H₄³⁺ as a centred triangle: a lower bound from the local energy of a combination of Slater functions

An electron moves around these fixed nuclei, with positions (x, y, z) in bohr:
  1: charge 1 at (0, 0, 0)
  2: charge 1 at (1, 0, 0)
  3: charge 1 at (−0.5, 0.87, 0)
  4: charge 1 at (−0.5, −0.87, 0)
E is the ground-state energy. In atomic units, without the constant repulsion between the nuclei, H = −∇²/2 + V, where V is the sum over the nuclei of −(charge)/(distance from the nucleus). Write Δ for ∇².
A variational calculation with many Gaussians gives E ≈ −3.1269 (computed). The task is to prove a lower bound without a basis set.

Terms that are alike share a coefficient, and are written as sums:
  Σ is over all the nuclei
  Σ_A is over nucleus 1
  Σ_B is over nuclei 2, 3 and 4
  Σ_K is over the pairs (1, 2), (1, 3) and (1, 4), 1.0 apart
Inside a sum, a is the electron's distance from the first nucleus and b from the second. So |∇a| = 1 and Δa = 2/a, and c = ∇a·∇b is the cosine of the angle between the directions to the two nuclei. Also r² = x² + y² + z².

For a positive function P, which may have cusps but no kink across a surface, the local energy of φ = P is
  W = Hφ/φ = V − ΔP/(2P).
For any state ψ, integration by parts gives ⟨ψ|H − W|ψ⟩ = ∫|∇ψ − ψ∇φ/φ|²/2 ≥ 0, so E ≥ inf W (Barta's inequality). If P is a linear combination of fixed functions, W ≥ a given bound is one linear constraint on the coefficients for each point, so the best bound comes from linear programs, and needs no integrals. Only a few constraints are active. Adding a multiple of f to P changes W at the rate ((V − W)f − Δf/2)/P. The sum of these rates, weighted by the active constraints' Lagrange multipliers, is the rate at which the best bound starts to change, so it gives the coefficient's sign. The exception is an f that outgrows P far away, as a negative coefficient would then make P negative. Limits are for ε → 0⁺. Where W diverges, the constraint is that its leading coefficient is not negative, and the rates are those of that coefficient. The rates use the printed coefficients. Multipliers and optimized values are only computed. The multipliers add up to 1, apart from those where W diverges, and negligible ones are left out. “Proved” means that P > 0 and W ≥ the bound were verified for all configurations by interval arithmetic on boxes, with 1/r as a coordinate far away, and with each pole bounded through its coefficient. Proved bounds are rounded down, and the gaps and their percentages come from the bounds and E as printed.

Far away, W tends to −k²/2 if P falls off as exp(−kr), so the bound can only approach E if k ≤ √(−2E) ≈ 2.50. Start with equal orbitals on all the nuclei, P = Σ(exp(−2.1a)). At a nucleus, W has a pole with coefficient 2.1/P minus the charge. For one nucleus of each kind:
  nucleus 1: P ≈ 1.366, coefficient 0.537
  nucleus 2: P ≈ 1.175, coefficient 0.787
No pole is negative, and E ≥ −3.97 is proved, which leaves a gap of 0.84 to the computed E. W is lowest at (0.3, 0.5, 0), 0.58 from nucleus 1, which is constraint (1).

Each new term comes from a scan of simple ones, with exponents and constants sized from the variational calculation. Every candidate in turn is added, with all the coefficients roughly optimized, and is set aside if that fails or makes them very large. One of the rest is picked by how close its bound comes to the computed E, with a penalty for a long formula. The other candidates shown are sampled afterwards, favouring those that gain, but leaving out any that beat it or nearly tie. Pairs of the candidates shown are tried too, though some may be skipped. A pair is kept only if it looks clearly better than those tried that include the term picked and have no tiny coefficient. The search also tries dropping a term that it added earlier. These tries are reported only when they are adopted.

Round 1. About 55 candidates are tried for a term βf, including these:
  f = Σ_K(exp(−1.05a − 1.05b)), Δf = Σ_K((−2.1/a − 2.1/b + 2.205(1 + c)) exp(−1.05a − 1.05b)).
  f = Σ_K(exp(−1.68a − 0.42b)), Δf = Σ_K((−3.36/a − 0.84/b + 0.1764(17 + 8c)) exp(−1.68a − 0.42b)).
  f = Σ_K((a − b)² exp(−1.05a − 1.05b)), Δf = Σ_K((4(a − b)/a − 2.1(a − b)²/a − 4(a − b)/b − 2.1(a − b)²/b + 4(1 − c) + 2.205(1 + c)(a − b)²) exp(−1.05a − 1.05b)).
  f = Σ_K(exp(−2.1a)/(3 + b)), Δf = Σ_K((−4.2/(a(3 + b)) + 4.41/(3 + b) − 2/(b(3 + b)²) + 4.2c/(3 + b)² + 2/(3 + b)³) exp(−2.1a)).
  f = Σ_A(a exp(−2.1a)), Δf = Σ_A((2/a − 8.4 + 4.41a) exp(−2.1a)). It outgrows P far away, so β ≥ 0.
With all the coefficients optimized again:
  f | rate at (1) | best β | bound
  Σ_K(exp(−1.05a − 1.05b)) | 0.68 | 9.6 | −3.31
  Σ_K(exp(−1.68a − 0.42b)) | 0.97 | 0.82 | −3.65
  Σ_K((a − b)² exp(−1.05a − 1.05b)) | −0.66 | −0.22 | −3.87
  Σ_K(exp(−2.1a)/(3 + b)) | 0.24 | 2.3 | −3.76
  Σ_A(a exp(−2.1a)) | 0.36 | 0.73 | −3.87
Keep Σ_K(exp(−1.05a − 1.05b)), so that P = Σ(exp(−2.1a)) + β Σ_K(exp(−1.05a − 1.05b)).
With β = 9, E ≥ −3.314 is proved, which leaves a gap of 0.19.

Round 2. About 55 candidates are tried for a term γf, including these:
  f = Σ_B(exp(−2.1a)/(1 + a)), Δf = Σ_B((−4.2/(a(1 + a)) + 4.41/(1 + a) − 2/(a(1 + a)²) + 4.2/(1 + a)² + 2/(1 + a)³) exp(−2.1a)).
  f = exp(−3√(2 + r²)), Δf = (9r²/(2 + r²) + 3r²/((2 + r²)√(2 + r²)) − 9/√(2 + r²)) exp(−3√(2 + r²)).
  f = Σ_A(a exp(−3a)), Δf = Σ_A((2/a − 12 + 9a) exp(−3a)).
  f = exp(−3√(0.5 + r²)), Δf = (9r²/(0.5 + r²) + 3r²/((0.5 + r²)√(0.5 + r²)) − 9/√(0.5 + r²)) exp(−3√(0.5 + r²)).
  f = Σ_K(exp(−2.1b)/(1 + a)), Δf = Σ_K((−4.2/(b(1 + a)) + 4.41/(1 + a) − 2/(a(1 + a)²) + 4.2c/(1 + a)² + 2/(1 + a)³) exp(−2.1b)).
With all the coefficients optimized again:
  f | best γ | bound
  Σ_B(exp(−2.1a)/(1 + a)) | 5.4 | −3.298
  exp(−3√(2 + r²)) | 62 | −3.207
  Σ_A(a exp(−3a)) | 1.2 | −3.275
  exp(−3√(0.5 + r²)) | 2.5 | −3.283
  Σ_K(exp(−2.1b)/(1 + a)) | −0.85 | −3.286
Keep exp(−3√(2 + r²)), so that P = Σ(exp(−2.1a)) + β Σ_K(exp(−1.05a − 1.05b)) + γ exp(−3√(2 + r²)).
With γ = 62 and β = 5, E ≥ −3.208 is proved, which leaves a gap of 0.081.
At the optimum, the active constraints are:
  (1) (0.9, 0.5, 0), 0.51 from nucleus 2: multiplier 0.8
  (2) (0.5, 0.8, 0), 0.94 from nuclei 1 and 2: multiplier 0.2

Round 3. About 50 candidates are tried for a term δf, including these:
  f = Σ_K(exp(−2.1b)/(3 + a)), Δf = Σ_K((−4.2/(b(3 + a)) + 4.41/(3 + a) − 2/(a(3 + a)²) + 4.2c/(3 + a)² + 2/(3 + a)³) exp(−2.1b)).
  f = Σ_B(exp(−2.1a)/(3 + a)), Δf = Σ_B((−4.2/(a(3 + a)) + 4.41/(3 + a) − 2/(a(3 + a)²) + 4.2/(3 + a)² + 2/(3 + a)³) exp(−2.1a)).
  f = z² exp(−3√(0.5 + r²)), Δf = (2 + 9r²z²/(0.5 + r²) + 3r²z²/((0.5 + r²)√(0.5 + r²)) − 21z²/√(0.5 + r²)) exp(−3√(0.5 + r²)).
  f = exp(−3√(0.5 + r²)).
With all the coefficients optimized again:
  f | rates at (1), (2) | weighted sum | best δ | bound
  Σ_K(exp(−2.1b)/(3 + a)) | 0.022, −0.017 | 0.014 | 0.32 | −3.204
  Σ_B(exp(−2.1a)/(3 + a)) | 0.022, −0.025 | 0.013 | 0.34 | −3.205
  z² exp(−3√(0.5 + r²)) | −0.0097, −0.012 | −0.010 | −1.8 | −3.187
  exp(−3√(0.5 + r²)) | −0.012, −0.0037 | −0.010 | −0.63 | −3.202
Keep z² exp(−3√(0.5 + r²)), so that P = Σ(exp(−2.1a)) + β Σ_K(exp(−1.05a − 1.05b)) + γ exp(−3√(2 + r²)) + δz² exp(−3√(0.5 + r²)).
With δ = −1.8, γ = 62 and β = 4.2, E ≥ −3.188 is proved, which leaves a gap of 0.061.
At the optimum, the active constraints are:
  (1) (0.8, 0.5, 0), 0.54 from nucleus 2: multiplier 0.82
  (2) (0, 0, 1.1), 1.1 from nucleus 1: multiplier 0.16
  (3) (0, 0, 0.2), 0.20 from nucleus 1: multiplier 0.02

Round 4. So far k = 2.1. Try other values in P = Σ(exp(−ka)) + β Σ_K(exp(−0.5ka − 0.5kb)) + γ exp(−3√(2 + r²)) + δz² exp(−3√(0.5 + r²)), optimizing the coefficients for each:
  k = 1.8: −3.475
  k = 2: −3.254
  k = 2.1: −3.187
  k = 2.3: −3.332
  k = 2.5: −3.604
So k stays at 2.1.

Round 5. About 50 candidates are tried for a term ηf, including these:
  f = Σ_K((a + b) exp(−1.05a − 1.05b)), Δf = Σ_K((2/a − 2.1(a + b)/a + 2/b − 2.1(a + b)/b − 4.2(1 + c) + 2.205(1 + c)(a + b)) exp(−1.05a − 1.05b)). It outgrows P far away, so η ≥ 0.
  f = Σ_K((b − a) exp(−2.1b)), Δf = Σ_K((−2/a + 2/b − 4.2(b − a)/b + 4.2(c − 1) + 4.41(b − a)) exp(−2.1b)).
  f = z² exp(−2.1√(0.5 + r²))/(0.5 + r²), Δf = (2/(0.5 + r²) − 14.7z²/((0.5 + r²)√(0.5 + r²)) − 14z²/(0.5 + r²)² + 4.41r²z²/(0.5 + r²)² + 10.5r²z²/((0.5 + r²)²√(0.5 + r²)) + 8r²z²/(0.5 + r²)³) exp(−2.1√(0.5 + r²)).
One more from the sample is left out, because its weighted sum of rates is unreliable.
With all the coefficients optimized again:
  f | rates at (1), (2), (3) | weighted sum | best η | bound
  Σ_K((a + b) exp(−1.05a − 1.05b)) | 0.0066, 0.32, −0.50 | 0.047 | no gain (meaning under about 1% of what is left to gain)
  Σ_K((b − a) exp(−2.1b)) | 0.085, 0.058, 0.11 | 0.081 | 0.16 | −3.179
  z² exp(−2.1√(0.5 + r²))/(0.5 + r²) | −0.0253, 0.107, −0.0238 | −0.0041 | no gain
Keep Σ_K((b − a) exp(−2.1b)), so that P = Σ(exp(−2.1a)) + β Σ_K(exp(−1.05a − 1.05b)) + γ exp(−3√(2 + r²)) + δz² exp(−3√(0.5 + r²)) + η Σ_K((b − a) exp(−2.1b)).
With η = 0.16, δ = −1.3, γ = 52 and β = 2.9, E ≥ −3.18 is proved, which leaves a gap of 0.053.

Round 6. About 50 candidates are tried for a term ζf, including these:
  f = Σ_A(a² exp(−2.1a)), Δf = Σ_A((6 − 12.6a + 4.41a²) exp(−2.1a)). It outgrows P far away, so ζ ≥ 0.
  f = Σ_K(b² exp(−2.1a)), Δf = Σ_K((6 − 4.2b²/a + 4.41b² − 8.4bc) exp(−2.1a)). It outgrows P far away, so ζ ≥ 0.
  f = Σ_K((a − b) exp(−2.1a)), Δf = Σ_K((2/a − 4.2(a − b)/a − 2/b + 4.2(c − 1) + 4.41(a − b)) exp(−2.1a)).
  f = Σ_A(a exp(−6a)), Δf = Σ_A((2/a − 24 + 36a) exp(−6a)).
With all the coefficients optimized again:
  f | best ζ | bound
  Σ_A(a² exp(−2.1a)) | no gain
  Σ_K(b² exp(−2.1a)) | no gain
  Σ_K((a − b) exp(−2.1a)) | −0.010 | −3.172
  Σ_A(a exp(−6a)) | 0.11 | −3.170
Keep Σ_A(a exp(−6a)), so that P = Σ(exp(−2.1a)) + β Σ_K(exp(−1.05a − 1.05b)) + γ exp(−3√(2 + r²)) + δz² exp(−3√(0.5 + r²)) + η Σ_K((b − a) exp(−2.1b)) + ζ Σ_A(a exp(−6a)).
With ζ = 0.1, η = 0.26, δ = −0.8, γ = 44 and β = 1.24, E ≥ −3.171 is proved, which leaves a gap of 0.044.

In all, P = Σ(exp(−2.1a)) + 1.24 Σ_K(exp(−1.05a − 1.05b)) + 44 exp(−3√(2 + r²)) − 0.8z² exp(−3√(0.5 + r²)) + 0.26 Σ_K((b − a) exp(−2.1b)) + 0.1 Σ_A(a exp(−6a))
gives E ≥ −3.171. The gap is 1.4% of the binding energy, −E.